Solvable potentials from below for a well between two plateaus

(a) A particle on the line has H = −d²/dx² + V with V = 4 tanh⁴x + 12 tanh²x + (1/4) tanh x (ħ²/2m = 1). E₀ < E₁ < … are its levels. Bound the first levels from below, each by its own solvable potential, and enclose the spacing E₁ − E₀.
(b) As in (a), with V = 4 tanh⁴x + 12 tanh²x + tanh x.

Bounds are rounded outwards (lower ones down, upper ones up). Percentages and bounds on E₁ − E₀ come from the rounded numbers as printed.

(a) Put t = tanh x ∈ (−1, 1), so that t′ = 1 − t² and V = 4t⁴ + 12t² + t/4, which tends to 63/4 on the left and 65/4 on the right.

By the min–max principle, V ≥ V₀ + C everywhere puts each level at least C above the matching level of V₀. The best V₀ can differ for each n.

Level n = 0. The Rosen–Morse potential V₀ = 1271t²/100 + 31t/125 has levels eₙ = 1271/100 − (31/10 − n)² − (961/62500)/(31/10 − n)² while 31/10 − n > √310/50, and a continuum from 6231/500. Since
  V − V₀ + 1/30 = 4t⁴ − 71t²/100 + t/500 + 1/30 = (t + 3/10)²[4(t − 3/10)² + 1/148] + (3/925)(t − 19/60)² ≥ 0
min–max gives E₀ ≥ 3873/1250 − 1/30 = 5747/1875.

Level n = 1. The Rosen–Morse potential V₀ = 374t²/25 + 34t/125 has levels eₙ = 374/25 − (17/5 − n)² − (289/15625)/(17/5 − n)² while 17/5 − n > √85/25, and a continuum from 1836/125. Since
  V − V₀ + 23/40 = 4t⁴ − 74t²/25 − 11t/500 + 23/40 = 4(t² − 3/8)² + (1/25)(t − 11/40)² + 379/40000 ≥ 0
min–max gives E₁ ≥ 827711/90000 − 23/40 = 775961/90000.

Level n = 2. The Rosen–Morse potential V₀ = 154t²/9 + 11t/45 has levels eₙ = 154/9 − (11/3 − n)² − (121/8100)/(11/3 − n)² while 11/3 − n > √110/30, and a continuum from 253/15. Since
  V − V₀ + 5/3 = 4t⁴ − 46t²/9 + t/180 + 5/3 = (t + 4/5)²[4(t − 4/5)² + 2/225] + (127/5625 − 13t/1500) ≥ 0
min–max gives E₂ ≥ 322379/22500 − 5/3 = 284879/22500.

Upper bounds. The eigenvalues of H on any two-dimensional subspace, its Ritz values, lie above E₀ and E₁ in turn. Take φ = (sech x)^(5/2) and the orthogonal χ = tφ. Matrix elements are taken as (g, Hh) = ∫(g′h′ + Vgh). Averaging over the normalized φ², (n + 5)⟨tⁿ⁺¹⟩ = n⟨tⁿ⁻¹⟩, so ⟨t⟩ = 0, ⟨t²⟩ = 1/6, ⟨t³⟩ = 0, ⟨t⁴⟩ = 1/16, ⟨t⁵⟩ = 0 and ⟨t⁶⟩ = 1/32. Then
  (φ, Hφ) = ⟨4t⁴ + 73t²/4 + t/4⟩ = 1/4 + 73/24 = 79/24
  (φ, Hχ) = ⟨4t⁵ + 83t³/4 + t²/4 − 5t/2⟩ = 1/24
  (χ, Hχ) = ⟨4t⁶ + 97t⁴/4 + t³/4 − 7t² + 1⟩ = 1/8 + 97/64 − 7/6 + 1 = 283/192
  ‖χ‖² = ⟨t²⟩ = 1/6
The Ritz values solve (E − 79/24)(E − 283/32) = 1/96, so E₀ ≤ 1165/192 − √((533/192)² + 1/96) < 3.29 and E₁ ≤ 1165/192 + √((533/192)² + 1/96) < 8.85.

So 3.06 ≤ E₀ ≤ 3.29 and 8.62 ≤ E₁ ≤ 8.85, which gives 5.33 ≤ E₁ − E₀ ≤ 5.79. Numerically (not certified) the levels are 3.174, 8.839 and 12.990, so the lower bounds 3.06, 8.62 and 12.66 miss by 2.0%, 3.9% and 5.8% of the first spacing.

(b) Put t = tanh x ∈ (−1, 1), so that t′ = 1 − t² and V = 4t⁴ + 12t² + t, which tends to 15 on the left and 17 on the right.

Level n = 0. The Rosen–Morse potential V₀ = 8216t²/625 + 632t/625 has levels eₙ = 8216/625 − (79/25 − n)² − (99856/390625)/(79/25 − n)² while 79/25 − n > 2√79/25, and a continuum from 7584/625. Since
  V − V₀ + 1/10 = 4t⁴ − 716t²/625 − 7t/625 + 1/10 = 4(t² − 3/20)² + (34/625)(t − 7/68)² + 801/85000 ≥ 0
min–max gives E₀ ≥ 1959/625 − 1/10 = 3793/1250.

Level n = 1. The Rosen–Morse potential V₀ = 374t²/25 + 51t/50 has levels eₙ = 374/25 − (17/5 − n)² − (2601/10000)/(17/5 − n)² while 17/5 − n > √51/10, and a continuum from 697/50. Since
  V − V₀ + 17/30 = 4t⁴ − 74t²/25 − t/50 + 17/30 = 4(t² − 3/8)² + (1/25)(t − 1/4)² + 1/600 ≥ 0
min–max gives E₁ ≥ 58591/6400 − 17/30 = 164893/19200.

Level n = 2. The Rosen–Morse potential V₀ = 154t²/9 + 44t/45 has levels eₙ = 154/9 − (11/3 − n)² − (484/2025)/(11/3 − n)² while 11/3 − n > √110/15, and a continuum from 242/15. Since
  V − V₀ + 5/3 = 4t⁴ − 46t²/9 + t/45 + 5/3 = (t + 4/5)²[4(t − 4/5)² + 2/225] + (t/125 + 127/5625) ≥ 0
min–max gives E₂ ≥ 80141/5625 − 5/3 = 70766/5625.

Upper bounds. Take φ = e^(−x/4) (sech x)^(5/2) and the orthogonal χ = (t + 1/10)φ. Averaging over the normalized φ², (n + 5)⟨tⁿ⁺¹⟩ = n⟨tⁿ⁻¹⟩ − (1/2)⟨tⁿ⟩, so ⟨t⟩ = −1/10, ⟨t²⟩ = 7/40, ⟨t³⟩ = −23/560, ⟨t⁴⟩ = 611/8960, ⟨t⁵⟩ = −79/3584 and ⟨t⁶⟩ = 2523/71680. Then
  (φ, Hφ) = ⟨4t⁴ + 73t²/4 + 9t/4 + 1/16⟩ = 611/2240 + 511/160 − 9/40 + 1/16 = 7401/2240
  (φ, Hχ) = ⟨4t⁵ + 2t⁴/5 + 83t³/4 + 173t²/40 − 177t/80 − 39/160⟩ = −79/896 + 611/22400 − 1909/2240 + 1211/1600 + 177/800 − 39/160 = −143/800
  (χ, Hχ) = ⟨4t⁶ + 4t⁵/5 + 2429t⁴/100 + 69t³/10 − 1251t²/200 − 193t/200 + 1521/1600⟩ = 2523/17920 − 79/4480 + 212017/128000 − 1587/5600 − 8757/8000 + 193/2000 + 1521/1600 = 185427/128000
  ‖χ‖² = ⟨t² + t/5 + 1/100⟩ = 7/40 − 1/50 + 1/100 = 33/200
The Ritz values solve (E − 7401/2240)(E − 5619/640) = 1859/9600, so E₀ ≤ 10827/1792 − √((24531/8960)² + 1859/9600) < 3.27 and E₁ ≤ 10827/1792 + √((24531/8960)² + 1859/9600) < 8.82.

So 3.03 ≤ E₀ ≤ 3.27 and 8.58 ≤ E₁ ≤ 8.82, which gives 5.31 ≤ E₁ − E₀ ≤ 5.79. Numerically (not certified) the levels are 3.153, 8.806 and 12.914, so the lower bounds 3.03, 8.58 and 12.58 miss by 2.2%, 4.0% and 5.9% of the first spacing.